Cutting a C₂₁H₁₅ radical with four hexagons into fragments: lower bounds in the Hubbard model

The molecule is C₂₁H₁₅, with the SMILES C=CC=CC1=C2C(=CC3=CC=CC4=CC=CC2=C43)[CH]C=C1. Its 21 carbons, numbered in that order, have one π orbital each, and the 24 bonds are 1–2–…–18, 19–20–21, 5–21, 6–17, 7–19, 9–18 and 13–18. The Hamiltonian is H = −t Σ hᵢⱼ + U Σ nᵢ↑nᵢ↓, where hᵢⱼ = Σσ (c†ᵢσ cⱼσ + h.c.) hops along a bond. Here t = 1 and U = 4, so energies are in units of t.

We bound E₀, the lowest energy of this finite lattice model with 21 π electrons, using interacting pieces of at most six atoms.

Bounds are rounded outwards (lower ones down, upper ones up, after a tiny safety margin that can shift even round values), unless marked “about”. Gaps and percentages come from the printed numbers.

From above, the best determinant found gives −11.069 and a matrix-product state of bond dimension 300 gives E₀ ≤ −13.401, with a hopping energy of −22.9. For a lower bound, put xᵢ = nᵢ − 1 and qᵢ = xᵢ²/2. Since Σxᵢ = 0, the on-site terms equal 4Σqᵢ. If H is cut into pieces, E₀ is at least the sum of their lowest eigenvalues, each taken over all electron numbers N and spins S (Anderson's bound).

Start with the bonds. Each term is shared equally among those of the 24 pieces that contain it. Like pieces share a row.

piece | how many | N, S | energy ≥
−h₁₂ + 4q₁ + 2q₂ | 1 | 2, 0 | −1.0001
−h₂₃ + 2(q₂ + q₃) | 8 | 2, 0 | −1.2361
−h₄₅ + 2q₄ + (4/3)q₅ | 9 | 2, 0 | −1.3334
−h₅₆ + (4/3)(q₅ + q₆) | 6 | 2, 0 | −1.4416

So E₀ ≥ −1.0001 − 8×1.2361 − 9×1.3334 − 6×1.4416 = −31.5391. The pieces' ground states disagree: ⟨q₂⟩ is 0.100 in {1, 2} but 0.138 in {2, 3} (the trial state has 0.099). Moving a little of a term to the piece where it contributes the higher energy raises the sum.

The next table tunes the shares, then adds a free-electron piece that spans the whole graph (its minimum is −Σ|one-electron levels|), and then lets overlapping pieces trade terms Sᵢ·Sⱼ, xᵢxⱼ and longer hops that cancel in the sum. A piece that lies inside a larger one is dropped. A linking piece is a bond that those rings miss, with its neighbours if that makes at most six.

pieces | how many | atoms in each | equal | tuned | free piece | trades | gap/hopping energy | seconds
bonds | 24 | 2 | −31.54 | −31.40 | −23.66 | −23.66 | 45% | 3.8
stars (an atom and its neighbours) | 20 | 3–4 | −18.85 | −16.42 | −16.42 | −16.16 | 12% | 6.4
connected triples | 34 | 3 | −20.74 | −18.89 | −18.30 | −18.26 | 21% | 13
hexagons with linking pieces | 7 | 4–6 | −17.39 | −16.52 | −16.37 | −16.24 | 12% | 11
connected sets of four | 57 | 4 | −20.69 | −15.94 | −15.94 | −15.43 | 8.9% | 91
bonds with all their neighbours | 23 | 4–6 | −18.44 | −15.50 | −15.50 | −14.90 | 6.5% | 86

For the bonds with all their neighbours, the three steps remove 58%, 0% and 12% of the equal shares' gap. The stars end above the hexagons with linking pieces, although the latter have up to six atoms. Without the free piece, the tuned bonds do worse than simply dropping U, which gives about −28.53.

Here is a whole certificate on the hexagons with linking pieces, with the shares from the column “free piece” rounded. A piece's slack is its mean in the trial state less its bound.

piece | copies | N, S | energy ≥ | slack
−h₁₂ − 0.9h₂₃ − 0.4h₃₄ + 4q₁ + 3.9q₂ + 3.4q₃ − 0.5q₄ | 1 | 3, 1/2 or 5, 1/2 | −1.514 | 0.044
−0.1(h₂₃ + h₃₄) + 0.1q₂ + 0.4q₃ + 0.5q₄ | 1 | 3, 1/2 | −0.144 | 0.049
−0.5(h₃₄ + h₅,₂₁) − 0.9h₄₅ − 0.8h₅₆ + 0.2q₃ + 4q₄ + 4.2q₅ + 1.2q₆ + 0.1q₂₁ | 1 | 5, 1/2 | −1.665 | 0.327
−0.4h₅,₂₁ − 0.2h₆₇ − 0.9h₇,₁₉ − (h₁₉,₂₀ + h₂₀,₂₁) − 0.2q₅ + 0.2q₆ + 2q₇ + 4(q₁₉ + q₂₀) + 3.9q₂₁ | 1 | 5, 1/2 or 7, 1/2 | −2.214 | 0.283
−0.6(h₆₇ + h₆,₁₇) − 0.8(h₇₈ + h₈₉) − 0.4(h₉,₁₈ + h₁₇,₁₈) + 2.6q₆ + 2q₇ + 4q₈ + 1.9q₉ + 2.1q₁₇ + 1.5q₁₈ | 1 | 6, 0 | −2.254 | 0.820
−0.9(h₉,₁₀ + h₁₂,₁₃) − 0.4(h₉,₁₈ + h₁₃,₁₈) − (h₁₀,₁₁ + h₁₁,₁₂) + 2.1q₉ + 4(q₁₀ + q₁₁ + q₁₂) + 2q₁₃ + 1.5q₁₈ | 1 | 6, 0 | −2.929 | 0.553
−0.9h₁₃,₁₄ − 0.4h₁₃,₁₈ − (h₁₄,₁₅ + h₁₅,₁₆) − 0.8h₁₆,₁₇ − 0.3h₁₇,₁₈ + 2q₁₃ + 4(q₁₄ + q₁₅ + q₁₆) + 1.9q₁₇ + q₁₈ | 1 | 6, 0 | −2.789 | 0.415
−0.1(h₄₅ + h₅,₂₁ + h₇,₁₉ + h₉,₁₀ + h₁₂,₁₃ + h₁₃,₁₄) − 0.2(h₅₆ + h₆₇ + h₇₈ + h₈₉ + h₉,₁₈ + h₁₃,₁₈ + h₁₆,₁₇) − 0.4h₆,₁₇ − 0.3h₁₇,₁₈ | 1 | free | −2.959 | 0.576

So E₀ ≥ −1.514 − 0.144 − 1.665 − 2.214 − 2.254 − 2.929 − 2.789 − 2.959 = −16.468. The slacks add up to 3.067, which is this certificate's gap, and 27% of that lies in the piece on {6, 7, 8, 9, 17, 18}. The best entry in the table of all the cuts gives −14.90 ≤ E₀ ≤ −13.401.